The one-dimensional soft-Coulomb model of [Li–H]⁺

Three electrons on a continuous line repel by w(r) = 1/√(r² + 2.25), in atomic units. Fixed nuclei of charges 3 and 1 at x = −1.25 and 1.25 attract each with v(x) = −3/√((x + 1.25)² + 2.25) − 1/√((x − 1.25)² + 2.25). E is the lowest doublet, and E′ the second doublet. Nuclear repulsion is not included.

Bounds, including those on v, orbital energies and Onsager's cost, are rounded outwards (lower ones down, upper ones up). Gaps and the percentage recovered come from the printed numbers.

Cutting the line at ±16 with Neumann conditions can only lower E, and v ≥ −0.261 outside. With one, two or three electrons out there, their repulsion dropped and the rest bounded as below, the energy is at least −3.471 − 0.261 = −3.732, −2.001 − 2 × 0.261 = −2.523 or −3 × 0.261 = −0.783. So a lower bound for |x| < 16 holds on the whole line, up to −3.732.

At the nuclei, v(−1.25) = −2 − 1/√8.5 = −2.343 and v(1.25) = −3/√8.5 − 2/3 = −1.696. Inside the cuts, orbitals 1 to 6 have energies of at least −2.001, −1.468, −1.086, −0.801, −0.609, −0.475. Dropping w gives E ≥ −2 × 2.001 − 1.468 = −5.470.

Onsager: w is positive definite, so the three electrons with countercharges 1.8 and 0.8 at −1.25 and 1.25 have energy ≥ 0, self-terms included. In place of their repulsion, v becomes −1.2/√((x + 1.25)² + 2.25) − 0.2/√((x − 1.25)² + 2.25), at a cost of ½(3 + 1.8² + 0.8²)w(0) + 1.44w(2.5) ≤ 2.788. The new levels inside the cuts give E ≥ −2 × 0.661 − 0.373 − 2.788 = −4.483, recovering 75% of w's effect (about 1.31).

A preliminary trial state gives E ≤ −4.15. Bazley's inequality w ≥ P[P(w + c)⁻¹P]⁻¹P − c holds for any projection P and shift c > 0. If P keeps the orbital products with energy under the cutoff −4.15 + 3c, all others stay at or above −4.15, and a finite matrix gives the bound. Projected singly, the pairs in the orbitals (1,1,2), even or odd under exchange, would trade means for harmonic means:
pair | number | ⟨w⟩ | 1/⟨1/(w + 0.1)⟩ − 0.1
(1,1) even | 1 | 0.543 | 0.519
(1,2) odd | 1.5 | 0.447 − 0.062 ≈ 0.385 | 0.361
(1,2) even | 0.5 | 0.447 + 0.062 ≈ 0.509 | 0.476
First order is about −5.470 + 0.543 + 1.5 × 0.385 + 0.5 × 0.509 ≈ −4.095. The cutoff −3.85 keeps 26 doublets and gives −4.167. The best trial state's main configurations in the first eight orbitals have these uncertified weights.
orbitals | energy | in that matrix's lowest state | in the best trial state
(1,1,2) | −2 × 2.001 − 1.468 = −5.470 | 0.8957 | 0.8911
(1,1,4) | −2 × 2.001 − 0.801 = −4.803 | 0.0468 | 0.0488
(1,2,3) | −2.001 − 1.468 − 1.086 = −4.555 | 0.0313 | 0.0328
(1,1,3) | −2 × 2.001 − 1.086 = −5.088 | 0.0239 | 0.0241
(1,1,6) | −2 × 2.001 − 0.475 = −4.477 | 0.0005 | 0.0006
(1,2,2) | −2.001 − 2 × 1.468 = −4.937 | 0.0006 | 0.0005
(2,2,4) | −2 × 1.468 − 0.801 = −3.737 | left out | 0.0003
all others | – | 0.0012 | 0.0018

Rayleigh–Ritz with walls at ±16 gives upper bounds, and gaps are relative to w's effect, 1.31.
c | cutoff | Neumann states | lower | upper | gap | time
0.1 | −3.85 | 26 | −4.1665 | −4.1586 | 0.60% | 50 ms
0.3 | −3.25 | 70 | −4.1620 | −4.1595 | 0.19% | 70 ms
0.7 | −2.05 | 367 | −4.16039 | −4.15999 | 0.031% | 0.17 s
1 | −1.15 | 891 | −4.16021 | −4.16006 | 0.011% | 0.60 s
At the fixed cutoff −2.05, c = 0.035 gives −4.16110, c = 0.35 gives −4.16059, c = 0.7 gives −4.16039 and c = 0.77 gives only the omitted states' −2.05 − 3 × 0.77 = −4.36. Altogether −4.16021 ≤ E ≤ −4.16006.

The same method encloses the other state.
state | bound without w (inside the cuts) | main orbitals and weight | lower | upper | minus E
second doublet | −5.088 | (1,1,3), 76% | −3.90295 | −3.90280 | [0.25711, 0.25741]

Moving the two nuclei gives:
distance | nuclear repulsion | that plus E | E′ − E
1.5 | 3w(1.5) = 1.4142 | [−2.95578, −2.95527] | [0.26465, 0.26563]
2 | 3w(2) = 1.2000 | [−3.06612, −3.06565] | [0.26221, 0.26312]
2.5 | 3w(2.5) = 1.028992 | [−3.13122, −3.13106] | [0.25711, 0.25741]
3 | 3w(3) = 0.8944 | [−3.16707, −3.16669] | [0.25033, 0.25111]
4 | 3w(4) = 0.7022 | [−3.19429, −3.19394] | [0.23363, 0.23437]
The total falls at each step outwards.